A wire network of eight cells at flux 1/12 per square

· 1 2 3 ·
· 3 3 3 4
· 5 3 3 ·
6 7 · · ·
8 7 · · ·

Equal digits mark the unit squares of one cell, and thin wires follow the cells' outlines. With f = 1/12 flux quanta per square, bound the lowest eigenvalue λ of (−i d/ds − a)², where a is the vector potential along a wire and junctions are Kirchhoff. In a superconductor, λ sets the Little–Parks shift of Tc.

Bounds are rounded outwards (lower ones down, upper ones up). Percentages come from the printed bounds.

From the picture's lower left corner, the junctions are at A(2, 5), B(3, 5), C(1, 4), D(2, 4), E(4, 4), F(1, 3), G(4, 3), H(1, 2), I(2, 2), J(0, 1), K(1, 1), L(1, 0). A ring of length P whose flux is δ from an integer costs at least (2πδ/P)². Share out each wire's kinetic energy among rings:

cells enclosed | wires | P | flux | level | share | share×level ≥
1 | AC AD CD | 4 | 1/12 | π²/576 | 1/4 | 0.0042
2 | AB AD BD | 4 | 1/12 | π²/576 | 1/4 | 0.0042
4 | EG EG′ | 4 | 1/12 | π²/576 | 1/2 | 0.0085
6 | HJ HK JK | 4 | 1/12 | π²/576 | 1/4 | 0.0042
7 | HI HK IL KL | 6 | 1/6 | π²/324 | 1/4 | 0.0076
1, 2 | AB AC BD CD | 6 | 1/6 | π²/324 | 1/4 | 0.0076
1, 3 | AC AD BD BE CF EG FI GI | 14 | 7/12 | 25π²/7056 | 1/4 | 0.0087
3, 4 | BD BE CD CF EG′ FI GI | 14 | 7/12 | 25π²/7056 | 1/4 | 0.0087
6, 7 | HI HJ IL JK KL | 8 | 1/4 | π²/256 | 1/4 | 0.0096
6, 8 | HJ HK JL KL | 6 | 1/6 | π²/324 | 1/4 | 0.0076
7, 8 | HI HK IL JK JL | 8 | 1/4 | π²/256 | 1/4 | 0.0096
2, 3, 4 | AB AD BE CD CF EG′ FI GI | 14 | 2/3 | π²/441 | 1/4 | 0.0055
1, 2, 3, 5 | AB AC BE CF EG FH GI HI | 12 | 3/4 | π²/576 | 1/4 | 0.0042
5, 6, 7, 8 | FH FI HJ IL JL | 10 | 5/12 | π²/144 | 1/4 | 0.0171

No wire's shares may exceed 1 in all, and each wire collects share×level from every ring through it. The phase θ is for later.

wire | cells beside it | ℓ | θ = 2πf∫x dy | share used | cost per probability
AB | 2 | 1 | 0 | 1 | 0.0042 + 0.0076 + 0.0055 + 0.0042 = 0.0215
AC | 1 | 2 | −π/6 | 1 | 0.0042 + 0.0076 + 0.0087 + 0.0042 = 0.0247
AD | 1, 2 | 1 | −π/3 | 1 | 0.0042 + 0.0042 + 0.0087 + 0.0055 = 0.0226
BD | 2, 3 | 2 | −π/2 | 1 | 0.0042 + 0.0076 + 0.0087 + 0.0087 = 0.0292
BE | 3 | 2 | −2π/3 | 1 | 0.0087 + 0.0087 + 0.0055 + 0.0042 = 0.0271
CD | 1, 3 | 1 | 0 | 1 | 0.0042 + 0.0076 + 0.0087 + 0.0055 = 0.0260
CF | 3 | 1 | −π/6 | 1 | 0.0087 + 0.0087 + 0.0055 + 0.0042 = 0.0271
EG | 3, 4 | 1 | −2π/3 | 1 | 0.0085 + 0.0087 + 0.0042 = 0.0214
EG′ | 4 | 3 | −5π/6 | 1 | 0.0085 + 0.0087 + 0.0055 = 0.0227
FH | 5 | 1 | −π/6 | 1/2 | 0.0042 + 0.0171 = 0.0213
FI | 3, 5 | 2 | −π/3 | 1 | 0.0087 + 0.0087 + 0.0055 + 0.0171 = 0.0400
GI | 3 | 3 | −2π/3 | 1 | 0.0087 + 0.0087 + 0.0055 + 0.0042 = 0.0271
HI | 5, 7 | 1 | 0 | 1 | 0.0076 + 0.0096 + 0.0096 + 0.0042 = 0.0310
HJ | 6 | 2 | 0 | 1 | 0.0042 + 0.0096 + 0.0076 + 0.0171 = 0.0385
HK | 6, 7 | 1 | −π/6 | 1 | 0.0042 + 0.0076 + 0.0076 + 0.0096 = 0.0290
IL | 7 | 3 | −2π/3 | 1 | 0.0076 + 0.0096 + 0.0096 + 0.0171 = 0.0439
JK | 6, 8 | 1 | 0 | 3/4 | 0.0042 + 0.0096 + 0.0096 = 0.0234
JL | 8 | 2 | 0 | 3/4 | 0.0076 + 0.0096 + 0.0171 = 0.0343
KL | 7, 8 | 1 | −π/6 | 3/4 | 0.0076 + 0.0096 + 0.0076 = 0.0248

The cheapest wire bounds the whole, so λ ≥ 0.0213, set by FH. From above, London's trial state has constant modulus. If its phase winds (0, 0, 1, 0, 0, 0, 0, 0) times around the cells, its loop currents 2πj obey Kirchhoff's equations, with lengths as resistances and winding − flux as the source:

4j₁ − j₂ − j₃ = −1/12
−j₁ + 4j₂ − 2j₃ = −1/12
−j₁ − 2j₂ + 12j₃ − j₄ − 2j₅ = 1 − 1/2
−j₃ + 4j₄ = −1/12
−2j₃ + 4j₅ − j₇ = −1/12
4j₆ − j₇ − j₈ = −1/12
−j₅ − j₆ + 6j₇ − j₈ = −1/6
−j₆ − j₇ + 4j₈ = −1/12

Thus j ≈ (−0.0133, −0.0060, 0.0363, −0.0118, −0.0138, −0.0425, −0.0442, −0.0425), and Σj×(right side) ≈ 0.03634. Times 4π², over the total length 31, this gives λ ≤ 0.04628. The windings (0, 0, 0, 0, 0, 0, 0, 0) give the next-lowest value, 0.09379.

Solving on each wire gives an exact count. The levels below k² number Σ⌊kℓ/π⌋ plus the negative pivots of the Hermitian matrix with diagonal Σ cot kℓ and off-diagonals −Σexp(iθ)/sin kℓ.

Here every kℓ is below π, so only the pivots count.

k | pivots, A to L | count
0.2115 | 11.5, 7.13, 10.9, 3.59, 6.67, 7.19, 1.24, 12.5, 4.38, 8.31, 6.43, 0.00069 | 0
0.2116 | 11.5, 7.13, 10.9, 3.59, 6.67, 7.18, 1.24, 12.5, 4.38, 8.31, 6.42, −0.0077 | 1

The count gives 0.044732 ≤ λ ≤ 0.044775. The rings reach 48% of that upper bound, and London's exceeds it by 3.4%.

The three methods at this and other fields:

flux f | rings' bound, best shares | λ | London's bound | windings
1/20 | 0.0170 | 0.0325 to 0.0326 | 0.0338 | (0, 0, 0, 0, 0, 0, 0, 0)
1/12 | 0.0228 | 0.044732 to 0.044775 | 0.0463 | (0, 0, 1, 0, 0, 0, 0, 0)
1/10 | 0.0216 | 0.0449 to 0.0450 | 0.0501 | (0, 0, 1, 0, 0, 0, 0, 0)
1/5 | 0.0402 | 0.127 to 0.128 | 0.171 | (0, 0, 2, 0, 0, 0, 1, 0)
3/10 | 0.0419 | 0.178 to 0.179 | 0.228 | (0, 0, 2, 0, 0, 0, 1, 0)
2/5 | 0.0427 | 0.235 to 0.236 | 0.382 | (0, 0, 3, 0, 0, 0, 1, 1)
1/2 | 0.0667 | 0.243 to 0.244 | 0.418 | (0, 1, 3, 1, 0, 0, 1, 1)